Closing an energy window from both sides: 7 electrons in 6 orbitals of nitrogen difluoride with its F1–N–F3 angle at 85°

Nitrogen difluoride (F₂N, SMILES F[N]F, with its heavy atoms numbered from the left), with its F1–N–F3 angle set to 85°. It lies in the yz plane. Bond lengths in Å: F1–N, N–F3 1.33. We keep 7 electrons in 6 localized ROHF/6-31G* orbitals of the doublet, and freeze the other 18. Filled in the mean field: 1 = σ(F1–N), 2 = σ(N–F3), 3 = p(F3). Half filled: 4 = px(N). Empty: 5 = σ*(F1–N), 6 = σ*(N–F3).

H = Σ h_pq E_pq + ½ Σ (pq|rs)(E_pq E_rs − δ_qr E_ps), where E_pq = a_p†a_q + b_p†b_q, and a and b annihilate up and down electrons. Our bounds are for this finite model, defined by these rounded integrals, with h_pq = h_qp, (pq|rs) = (qp|rs) = (rs|pq) and all others zero. Repulsion integrals under 8 were replaced by their mean field. All energies are in millihartree.
h11 = −4125, h22 = −4840, h33 = −4086, h44 = −3396, h55 = −3111, h66 = −3603, h12 = −204, h13 = 115, h15 = 220, h16 = −111, h23 = 88, h25 = 62, h26 = 225, h35 = 44, h56 = 85
(11|11) = 894, (11|22) = 445, (11|33) = 342, (11|44) = 530, (11|55) = 747, (11|66) = 479, (22|22) = 894, (22|33) = 725, (22|44) = 530, (22|55) = 479, (22|66) = 747, (33|33) = 918, (33|44) = 380, (33|55) = 349, (33|66) = 603, (44|44) = 690, (44|55) = 589, (44|66) = 589, (55|55) = 725, (55|66) = 537, (66|66) = 725
(12|12) = 10, (14|14) = 18, (15|15) = 212, (16|16) = 15, (23|23) = 53, (24|24) = 18, (25|25) = 15, (26|26) = 212, (35|35) = 10, (36|36) = 27, (45|45) = 34, (46|46) = 34, (56|56) = 30
(11|12) = 17, (11|13) = 8, (11|15) = 100, (11|23) = −29, (11|25) = −33, (11|26) = 84, (11|35) = 32, (11|56) = −30, (22|12) = 17, (22|13) = −12, (22|15) = −84, (22|16) = 33, (22|23) = −10, (22|26) = −100, (22|35) = −22, (22|56) = −30, (33|15) = −27, (33|16) = 25, (33|26) = −212, (33|35) = −62, (33|56) = −26, (44|12) = 14, (44|13) = −10, (44|15) = −119, (44|16) = 8, (44|25) = −8, (44|26) = 119, (44|35) = 15, (55|12) = 13, (55|23) = −18, (55|25) = −21, (55|26) = 112, (55|35) = 28, (55|56) = −12, (66|12) = 13, (66|13) = −10, (66|15) = −112, (66|16) = 21, (66|35) = −10, (66|56) = −12
(12|15) = −12, (12|16) = 10, (12|23) = −8, (12|25) = −10, (12|26) = 12, (12|56) = −13, (13|15) = 17, (14|45) = −21, (15|16) = −13, (15|26) = −49, (15|56) = −11, (16|25) = −12, (16|56) = −18, (23|36) = −32, (23|56) = 13, (24|46) = 21, (25|26) = −13, (25|56) = 18, (26|35) = 33, (26|56) = 11, (45|46) = −8

We want a narrow window on the energy E of the lowest doublet. Is the lower bound or the trial state more at fault? The variational 2-RDM (two-electron reduced density matrix) lower bound, or bootstrap, is a semidefinite program. Its unknowns are the one- and two-body moments (expectation values), and it minimizes ⟨H⟩ under conditions that the true state meets. The moments that it finds, the minimizer, need not be those of any state. They can be taken real, and averaged over spin rotations and the changes of orbitals' signs that leave H unchanged. For an open shell, averaging over rotations makes the program smaller but the bound weaker. We start with the sum rules ⟨N⟩ = 7, ⟨E_pq N⟩ = 7⟨E_pq⟩ and ⟨S²⟩ = ¾, and with ⟨O†O⟩ ≥ 0 for every O that removes two electrons (the P condition), adds two (Q) or moves one (G). At each step we try further conditions, going on to larger ones, up to a limit, if none gains much. We shortlist them by their results, and from that list keep the cheapest that gains at least nine tenths as much as the best. We then try some larger trial states, and take the smallest that would gain more than that condition did. As if full CI were out of reach, we allow at most 178 coefficients.

For orbital 1, say, n1 = E11, m1 = 2 − n1, q1 = n1 − 1, S1 is its spin, and z1, s1 and d1 project on zero, single and double occupation. A configuration lists the number of electrons in each orbital. The upper bound comes from a cheap configuration-interaction (CI) trial state, here CI in the configurations 222100, 022120, 202102 and 112111, at −18070.319. Its main configurations, with their weights rounded down, are 222100 98.0%, 022120 0.94%, 202102 0.94%, 112111 0.09%. We start from the minimizer's likeliest configuration, and add others, now and later, in order of their gains in perturbation theory. Numbers are computed in floating point unless they are called proved. Proved bounds are rounded outwards. Unproved energies and gains can be off by 1 in their last digit, as we round them so that they add up. Working uses the printed numbers, an expectation value given without working uses the unrounded moments, and a 0 may be a small number rounded.

Step 1. P, Q and G give −18081.022, which leaves a gap of 10.703. We show a few of the moments, rounded, in units of 10⁻⁴. We mostly pick ones that differ a lot from the trial state's, or that a test below depends on.
moment | meaning | trial state | minimizer
d5 | σ*(F1–N) doubly occupied | 94 | 122
n6 | electrons in σ*(N–F3) | 198 | 290
z1 | σ(F1–N) empty | 94 | 114
S1·S2 | spin correlation of σ(F1–N) and σ(N–F3) | −5 | −20
S4·S5 | spin correlation of px(N) and σ*(F1–N) | 0 | 29
E62 | an electron from σ(N–F3) to σ*(N–F3) | 0 | 163
E62E53 | electrons from σ(N–F3) to σ*(N–F3) and from p(F3) to σ*(F1–N) | 0 | −730
Against the trial state, the minimizer changes the terms of H that move no electrons by +15.02. Among the others, it saves most on moving an electron from σ(N–F3) to σ*(N–F3) (−5.81), then two electrons from σ(N–F3) and p(F3) to σ*(F1–N) and σ*(N–F3) (−4.82), then an electron from σ(F1–N) to σ*(F1–N) (−4.12).

Erdahl's T1 condition is ⟨O†O + OO†⟩ ≥ 0 for any sum O of products of three annihilators. The three-body terms cancel. T2 is like T1, but for products of a creator followed by two annihilators. The negative eigenvalues of the whole T1 matrix, over spin orbitals, add up to −629 in those units, with most weight on products of the orbitals 246 (20%), 145 (17%), 125 (10%) and 156 (8%). Those of T2 add up to −2802, led by 6†46 (7%), 6†26 (6%), 2†24 (6%) and 5†45 (5%).

To find the numbered tests, we scan thousands of simple inequalities at the minimizer, and pick a few that it breaks, favouring short ones with a large estimated gain.

(1) An odd number of electrons in p(F3) and px(N) leaves a net spin. With Y = m3 − q4 and T = 2 S1 + 2 S2 + S3 + S4, Y + 2Tz is odd, so its square is at least 1, and averaging over rotations gives 3Y² + 4T² ≥ 3.
⟨Y²⟩ = ⟨1 + m3 + 2 z3 − s4 − 2 m3q4⟩ = 10000 + 36 + 2(5) − 9990 − 2(16) = 24
⟨T²⟩ = ⟨3 s1 + 3 s2 + ¾ s3 + ¾ s4 + 8 S1·S2 + 4 S1·S3 + 4 S1·S4 + 4 S2·S3 + 4 S2·S4 + 2 S3·S4⟩ = 3(25) + 3(39) + ¾(25) + ¾(9990) + 8(−20) + 4(−4) + 4(−20) + 4(−1) + 4(−17) + 2(−14) ≈ 7347
⟨3Y² + 4T² − 3⟩ = 3(24) + 4(7347) − 30000 = −540, which is impossible. The trial state gives 89.

(2) The spin of px(N) can couple to σ*(F1–N) only while that holds one electron, and S4·S5 is −¾ in a singlet and ¼ in a triplet. So S4·S5 ≤ ¼ s5.
⟨¼ s5 − S4·S5⟩ = ¼(26) − 29 = −22.5, which is impossible. The trial state gives 2.5.

Three sets in braces give the orbitals for each of O's three factors. Doublet or quartet limits O to that spin. We can ask that a few orbitals have a positive reduced density matrix, with only the electron numbers and spins that the other orbitals can complete. Its higher moments are new unknowns, shared with any other condition on those orbitals.
A condition's cost is its number of Lagrange multipliers: one for an equation or inequality, and r(r + 1)/2 for each spin block with r rows, which makes 2034 for P, Q and G. Its least eigenvalue is that of its matrix at the current minimizer, in the moments' units, with a row for each distinct product of operators. Its gain is the rise in the bound when we add it and solve again. A density matrix has a row for each allowed state. Higher moments are chosen to make the least eigenvalue as large as possible, even where kept conditions share them.
To search for good orbitals for a type of condition, we estimate the gains of many choices, solve with up to three of the most promising, and list the best. Other candidates may just take the orbitals of a numbered test. In all we solve with 12 conditions, and list 7.
condition | cost | least eigenvalue | gain
(1) alone | 1 | – | 0.077
density matrix of {4,5} | 15 | −11 | 0.049
(2) for every choice of orbitals | 30 | – | 0.102
doublet T1 on {6}{2,6}{1,4,5} | 45 | −32 | 0.349
T2 on {2,6}†{4}{2,6} | 46 | −82 | 1.255
T1 on {5}{1,5}{2,4,6} | 51 | −36 | 0.437
density matrix of {2,4,6} | 104 | −6.6 | 1.547
We keep the density matrix of {2,4,6}, and the gap falls to 9.156.

We can also lower the upper bound. The trial state has 8 coefficients, one for each spin-adapted configuration, and we try some with more.
trial state | coefficients | fall in energy
the same CI with 211111 and 212101 added | 15 | 2.660
the same CI with 211111, 212101, 122110, 002122, 220102, 112120, 112102 and 121120 added | 25 | 5.124
CI with at most one singly occupied orbital | 60 | −1.431
CISDT (up to three electrons moved from 222100) | 172 | 5.397
We move to the same CI with 211111 and 212101 added, at −18072.979, and the gap falls to 6.496.

Step 2.
moment | meaning | trial state | minimizer
n5 | electrons in σ*(F1–N) | 205 | 275
m1n5 | holes in σ(F1–N) times electrons in σ*(F1–N) | 386 | 502
S4·S5 | spin correlation of px(N) and σ*(F1–N) | 0 | 23
E51 | an electron from σ(F1–N) to σ*(F1–N) | 5 | −146
E41E54 | electrons from σ(F1–N) to px(N) and from px(N) to σ*(F1–N) | 1 | 908

The negative eigenvalues of T1 add up to −513, led by 145 (24%), 125 (16%), 126 (10%) and 246 (8%). Those of T2 add up to −2159, led by 5†45 (7%), 1†14 (6%), 4†15 (6%) and 6†15 (5%).

(3) This tests the amplitude for moving an electron from σ(F1–N) to σ*(F1–N) with the T2 operators u = E45a1, v = E46a1 and w = E45a5, writing (u,v) for ⟨u†v + vu†⟩.
(u,u) = ⟨½ m1 + ½ n5 + ½ m1q4 − ½ m1n5 − ½ q4n5 − 2 S4·S5⟩ = ½(258) + ½(275) + ½(−10) − ½(502) − ½(−12) − 2(23) = −29.5, which is already impossible
(v,v) = ⟨½ m1 + ½ n6 + ½ m1q4 − ½ m1n6 − ½ q4n6 − 2 S4·S6⟩ = ½(258) + ½(266) + ½(−10) − ½(79) − ½(−4) − 2(−3) = 225.5
(w,w) = ⟨½ + ½ q4 − ½ n5 + d5 − ½ q4n5⟩ = 5000 + ½(−2) − ½(275) + 126 − ½(−12) = 4993.5
(u,v) = ⟨E65 − ½ E65m1 + E45E64⟩ = 41 − ½(14) + 51 = 85
(u,w) = ⟨−½ E51 + ½ E51n5 − ½ E51q4 − ½ E41E54⟩ = −½(−146) + ½(18) − ½(0) − ½(908) = −372
(v,w) = ⟨½ E51E56⟩ = ½(7) = 3.5
For O = 13u − 4v + w, (O,O) = 169(−29.5) + 16(225.5) + 4993.5 − 104(85) + 26(−372) − 8(3.5) = −14924, which is impossible. The trial state gives 9613. Mixing in 14924/24537 ≈ 61% of the trial state would repair it, so alone it can close at most that much of the gap.

T2′ extends T2 by letting each of its two squares add its own single annihilators, on any of the same orbitals, to O. Braces limit O to some orbitals.
We solve with 15 conditions, and list 7.
condition | cost | least eigenvalue | gain
(3) alone | 1 | – | 0.192
(3) with any coefficients | 6 | −80 | 0.196
T2 on {1,2} | 39 | −6.3 | 0.040
T2 on {2,6}†{4}{2,6} | 46 | 0.20 | 0.000
T2′ on {1,2} | 81 | −6.3 | 0.040
density matrix of {1,4,5} | 104 | −5.0 | 0.548
T2 on {2,4,6}†{1,5}{1,5,6} | 345 | −54 | 0.884
The last addition has cut the gain of T2 on {2,6}†{4}{2,6} from 1.255 to 0.000. We keep T2 on {2,4,6}†{1,5}{1,5,6}, and the gap falls to 5.612.

trial state | coefficients | fall in energy
the same CI with 122110, 002122, 220102 and 112102 added | 21 | 2.105
multireference CISD (up to two electrons moved from 222100 or 202102) | 130 | 3.116
multireference CISD (up to two electrons moved from 222100, 202102 or 022120) | 168 | 3.187
CISDT (up to three electrons moved from 222100) | 172 | 2.737
We move to the same CI with 122110, 002122, 220102 and 112102 added, at −18075.084, and the gap falls to 3.507.

Step 3.
moment | meaning | trial state | minimizer
q4 | excess electrons in px(N) | 0 | −4
m1n6 | holes in σ(F1–N) times electrons in σ*(N–F3) | 16 | 72
m3q4 | holes in p(F3) times excess electrons in px(N) | 0 | 21
n5n6 | electrons in σ*(F1–N) times electrons in σ*(N–F3) | 21 | 81
E51² | a pair from σ(F1–N) to σ*(F1–N) | −1975 | −2049
Against the trial state, the minimizer changes the terms of H that move no electrons by +7.11. Among the others, it saves most on moving a pair from σ(F1–N) to σ*(F1–N) (−1.58), then an electron from σ(N–F3) to σ*(N–F3) (−1.50), then two electrons from σ(N–F3) and p(F3) to σ*(F1–N) and σ*(N–F3) (−1.50).

The negative eigenvalues of T1 add up to −350, led by 145 (19%), 125 (15%), 246 (13%) and 156 (10%). Those of T2 add up to −1507, led by 2†24 (6%), 2†15 (5%), 1†14 (5%) and 4†15 (4%).

(4) X = m3 − q4, or 3 less the electrons in p(F3) and px(N), takes integer values, so X² ≥ X.
⟨X⟩ = ⟨m3 − q4⟩ = 36 − (−4) = 40
⟨X²⟩ = ⟨1 + m3 + 2 z3 − s4 − 2 m3q4⟩ = 10000 + 36 + 2(5) − 9987 − 2(21) = 17
⟨½X(X − 1)⟩ = ½(17) − ½(40) = −11.5, which is impossible. The trial state gives 2.2. So alone it can close at most 11.5/13.7 ≈ 84% of the gap.

We solve with 11 conditions, and list 7.
condition | cost | least eigenvalue | gain
(4) alone | 1 | – | 0.073
density matrix of {3,4} | 15 | −1.5 | 0.084
density matrix of {1,4,5} | 104 | −0.25 | 0.101
T1 on {1,2,5,6} | 220 | −16 | 0.505
doublet T1 on {1,5}{1,2,3,6}{2,3,5,6} | 528 | −17 | 0.769
T2′ on {1,2,5} | 606 | −7.3 | 0.177
T2 on {1,2,6}†{1,5}{1,3,5,6} | 786 | −11 | 0.522
We keep doublet T1 on {1,5}{1,2,3,6}{2,3,5,6}, and the gap falls to 2.738.

trial state | coefficients | fall in energy
the same CI with 112120 and 121120 added | 25 | 0.359
CI with a fixed number of electrons in each group of orbitals (2 in {1,5}, 2 in {2,6}, 3 in {3,4}) | 34 | −2.004
multireference CISD (up to two electrons moved from 222100 or 202102) | 130 | 1.011
CISDT (up to three electrons moved from 222100) | 172 | 0.632
We move to multireference CISD (up to two electrons moved from 222100 or 202102), at −18076.095, and the gap falls to 1.727.

Step 4.
moment | meaning | trial state | minimizer
q4 | excess electrons in px(N) | 0 | −18
s4 | px(N) singly occupied | 10000 | 9977
n5n6 | electrons in σ*(F1–N) times electrons in σ*(N–F3) | 25 | 69
E51 | an electron from σ(F1–N) to σ*(F1–N) | −134 | −141
E61E52 | electrons from σ(F1–N) to σ*(N–F3) and from σ(N–F3) to σ*(F1–N) | −6 | 115

The negative eigenvalues of T1 add up to −152, led by 145 (34%), 246 (24%), 266 (6%) and 125 (5%). Those of T2 add up to −725, led by 1†14 (9%), 2†24 (8%), 2†15 (5%) and 5†45 (5%).

We solve with 16 conditions, and list 7.
condition | cost | least eigenvalue | gain
T2′ on {1,2} | 81 | −0.55 | 0.000
T1 on {4}{1,5}{1,3,5,6} | 93 | −12 | 0.231
density matrix of {1,2,6} | 104 | −0.28 | 0.250
T2 on {1,2,6}†{1,5}{1,3,5,6} | 786 | −4.6 | 0.154
quartet T2 on {1,2,3,5}†{1,3,5,6}{2,3,5,6} | 820 | −5.7 | 0.110
T1 on {1,3,4,5,6} | 875 | −12 | 0.242
all of T1 | 2695 | −25 | 0.583
We keep all of T1, and the gap falls to 1.144.

trial state | coefficients | fall in energy
the same CI with 012121, 111121 and 020122 added | 138 | 0.070
the same CI with 012121, 111121, 020122, 210121, 120112, 011122, 021121 and 021112 added | 148 | 0.086
multireference CISD (up to two electrons moved from 222100, 022120 or 202102) | 168 | 0.071
The condition gained more, so the trial state stays.

Step 5.
moment | meaning | trial state | minimizer
m3 | holes in p(F3) | 17 | 33
s4 | px(N) singly occupied | 10000 | 9988
n5n6 | electrons in σ*(F1–N) times electrons in σ*(N–F3) | 25 | 60
E51 | an electron from σ(F1–N) to σ*(F1–N) | −134 | −137
E62E53 | electrons from σ(N–F3) to σ*(N–F3) and from p(F3) to σ*(F1–N) | −602 | −672
Against the trial state, the minimizer changes the terms of H that move no electrons by +2.20. Among the others, it saves most on moving two electrons from σ(N–F3) and p(F3) to σ*(F1–N) and σ*(N–F3) (−0.46), then an electron from σ(F1–N) to σ*(F1–N) (−0.45), then a pair from σ(F1–N) to σ*(F1–N) (−0.44).

The whole T1 matrix has hardly any negative part. The negative eigenvalues of T2 add up to −232, led by 1†15 (9%), 2†15 (7%), 6†15 (5%) and 1†12 (4%).

We solve with 12 conditions, and list 5.
condition | cost | least eigenvalue | gain
density matrix of {1,2,6} | 104 | −0.15 | 0.122
T2 on {1,2,5} | 423 | −0.40 | 0.001
T2 on {1,2,6}†{3,5}{1,2,5} | 681 | −4.0 | 0.126
density matrix of {1,2,5,6} | 846 | −0.17 | 0.545
T2′ on {1,2,5,6} | 2928 | −5.0 | 0.135
We keep the density matrix of {1,2,5,6}, and the gap falls to 0.599.

trial state | coefficients | fall in energy
the same CI with 012121, 111121 and 020122 added | 138 | 0.070
the same CI with 012121, 111121, 020122, 210121, 120112, 011122, 021121 and 021112 added | 148 | 0.086
multireference CISD (up to two electrons moved from 222100, 022120 or 202102) | 168 | 0.071
The condition gained more, so the trial state stays.

Step 6.
moment | meaning | trial state | minimizer
m3 | holes in p(F3) | 17 | 22
S3·S4 | spin correlation of p(F3) and px(N) | 0 | 5
S3·S5 | spin correlation of p(F3) and σ*(F1–N) | −8 | −10
E51² | a pair from σ(F1–N) to σ*(F1–N) | −2001 | −2017
E62E53 | electrons from σ(N–F3) to σ*(N–F3) and from p(F3) to σ*(F1–N) | −602 | −656

The whole T1 matrix has hardly any negative part. The negative eigenvalues of T2 add up to −77, led by 3†34 (8%), 5†45 (8%), 1†36 (5%) and 6†46 (5%).

(5) W = 3 S3·S5 − 5 S3·S4 vanishes unless p(F3) has an unpaired electron. If only orbital 5 has one too, W ≥ −9/4, and if only 4 has, W ≥ −5/4. If both have, W is −½ in the quartet and −3 or 4 in the doublets. So W ≥ −3 s3.
⟨3 s3 + 3 S3·S5 − 5 S3·S4⟩ = 3(15) + 3(−10) − 5(5) = −10, which is impossible. The trial state gives 10.2.

We solve with 9 conditions, and list 5.
condition | cost | least eigenvalue | gain
density matrix of {3,4,5} | 104 | −0.20 | 0.015
T2 on {3,4,5} | 423 | −1.7 | 0.009
T2 on {1,2,3,5,6}†{4}{1,2,3,5,6} | 1600 | −6.0 | 0.200
T2′ on {1,2,5,6} | 2928 | 0.32 | 0.000
T2′ on {1,3,4,5} | 2928 | −4.5 | 0.046
We keep T2 on {1,2,3,5,6}†{4}{1,2,3,5,6}, and the gap falls to 0.399.

trial state | coefficients | fall in energy
the same CI with 012121, 111121 and 020122 added | 138 | 0.070
the same CI with 012121, 111121, 020122, 210121, 120112, 011122, 021121 and 021112 added | 148 | 0.086
multireference CISD (up to two electrons moved from 222100, 022120 or 202102) | 168 | 0.071
The condition gained more, so the trial state stays.

We stop here, as the conditions' gains have become small next to their total so far.

These six additions cost 6118. Leaving out each addition in turn would lose 0.029, 0.000, 0.000, 0.147, 0.672 and 0.200. So doublet T1 on {1,5}{1,2,3,6}{2,3,5,6}, for one, could now be dropped. For comparison, with the last trial state, P, Q and G would leave 1.403 with all of T1 at a cost of 2695, or 0.136 with all of T2′ at a cost of 30201.

For the member of the multiplet with Sz = S, which S₊ annihilates, instead of the average over rotations, P, Q and G alone would cost 5772 and leave an energy gap of 1.823.

For the conditions that we kept, the Lagrange multipliers write H as a constant plus terms with nonnegative expectation values (a sum-of-squares certificate, too long to print). Rounding them and the trial state, checking in exact arithmetic and rounding the result outwards proves −18076.495 ≤ E ≤ −18076.095.
Evaluating the certificate in the trial state shows where the remaining gap is, rounded so as to add up: 0.026 in Q, 0.224 in G, 0.034 in the density matrix of {2,4,6}, 0.045 in all of T1, 0.033 in the density matrix of {1,2,5,6} and 0.037 in T2 on {1,2,3,5,6}†{4}{1,2,3,5,6}. The other conditions have under 0.001 each. Full CI, which is affordable here, gives −18076.181, so 0.086 of the gap is the trial state's own error.